Certified correlations of the spin-(1, ½) Heisenberg ladder with second-neighbour leg bonds

Each cell n ∈ ℤ has spins aₙ and bₙ of lengths 1 and ½ (ħ = 1), and

H = Σₙ [aₙ·aₙ₊₁ + bₙ·bₙ₊₁ + aₙ·bₙ − 1.5 (aₙ·aₙ₊₂ + bₙ·bₙ₊₂)].

Bound the mean of O = aₙ·aₙ₊₁, averaged over n, in every ground state, and then other correlations.

Bounds, including those on probabilities, are rounded outwards (lower ones down, upper ones up). Widths and probabilities come from the printed bounds.

The spectrum of O runs from −2 to 1. A matrix-product state of bond dimension χ = 48 has energy at most U = −3.9792 per cell. A ground state of H is a trial state for H + tΣₙO, so if that operator's energy is at least L(t), then t⟨O⟩ ≥ L(t) − U.

For t = 2, that operator is the sum of the translates of

K = 1.5 a₂·a₃ + 1.5 a₃·a₄ + 0.4 b₁·b₂ + 0.6 b₂·b₃ + 0.2 a₂·b₂ + 0.8 a₃·b₃ − 1.5 a₂·a₄ − 1.5 b₁·b₃.

The lowest sectors of K begin at −6.745 for total spin ½, −7.2011 for 3/2 and −6.357 for 5/2. So ⟨O⟩ ≥ (−7.202 + 3.9792)/2 ≥ −1.612.

For t = −1, take

K = 0.5 b₁·b₂ + 0.5 b₂·b₃ + 0.9 a₂·b₂ + 0.1 a₃·b₃ − 1.5 a₂·a₄ − 1.5 b₁·b₃.

The lowest sectors of K begin at −2.934 for total spin 3/2, −2.891 for 5/2 and −2.814 for 7/2. So ⟨O⟩ ≤ (−2.934 + 3.9792)/(−1) ≤ −1.045.

Averaged over translations, any state's density matrix on the consecutive sites b₁, a₂, b₂, a₃, b₃, a₄, b₄, a₅, b₅ (written b₁…b₅) has equal marginals on its first and last seven spins. Minimizing the energy over all such matrices, at round values of t picked with hindsight from the optimization below, gives:

t | L(t) | ⟨O⟩
−2 | −3.460 | ≤ −0.259
−1 | −2.878 | ≤ −1.101
−0.5 | −3.524 | ≤ −0.910
5 | −11.440 | ≥ −1.493
10 | −18.886 | ≥ −1.491
20 | −33.853 | ≥ −1.494

With t optimized for each side, and shown rounded, the interval closes as follows. Each row rests on separate certificates, which are not printed. Widths are fractions of the operator's spectral range.

best cluster tried of each length, by L(0) | L(0) | best t (lower, upper) | ⟨O⟩ | width | time
b₁…a₄ | −4.277 | 18.9, −1.069 | −1.498 to −1.079 | 14% | 0.1 s
b₁…b₄ | −4.268 | 17, −1.07 | −1.498 to −1.089 | 14% | 0.1 s
a₁…b₄ | −4.268 | 17, −1.07 | −1.498 to −1.089 | 14% | 0.4 s
b₁…b₅ | −4.193 | 7.5, −1.064 | −1.491 to −1.108 | 13% | 3 s

Without any U, b₁…b₅ allows −1.501 to 1; with U = −3.62499 (χ = 1), −1.501 to −0.778; with U = −3.829 (χ = 2), −1.500 to −0.968; with U = −3.918 (χ = 4), −1.497 to −1.051.

The same method bounds other means. The last two columns, from the density matrix that gives L(0) and from the trial state, are uncertified.

operator | spectral range | proved on b₁…b₅ | width | at L(0) | trial state
aₙ·aₙ₊₁ | 3 | −1.491 to −1.108 | 13% | −1.365 | −1.251
bₙ·bₙ₊₁ | 1 | −0.460 to −0.180 | 28% | −0.372 | −0.346
aₙ·bₙ | 1.5 | −0.850 to −0.180 | 45% | −0.604 | −0.611
aₙ·aₙ₊₂ | 3 | 0.849 to 1 | 5.0% | 0.990 | 0.948
bₙ·bₙ₊₂ | 1 | 0.135 to 0.25 | 12% | 0.244 | 0.233
bₙ·aₙ₊₁ | 1.5 | 0.172 to 0.5 | 22% | 0.476 | 0.481
bₙ·aₙ₊₂ | 1.5 | −0.728 to −0.165 | 38% | −0.539 | −0.488
bₙ·aₙ₊₃ | 1.5 | 0.146 to 0.5 | 24% | 0.471 | 0.440
aₙ·aₙ₊₃ | 3 | −1.514 to −0.764 | 25% | −1.308 | −0.972

These averages over n have consequences. The spins aₙ and aₙ₊₁ are entangled for at least some n, as −1.108 < −1, the limit for separable states. The spins aₙ and bₙ add up to ½ with mean probability 45.3 to 90.0%.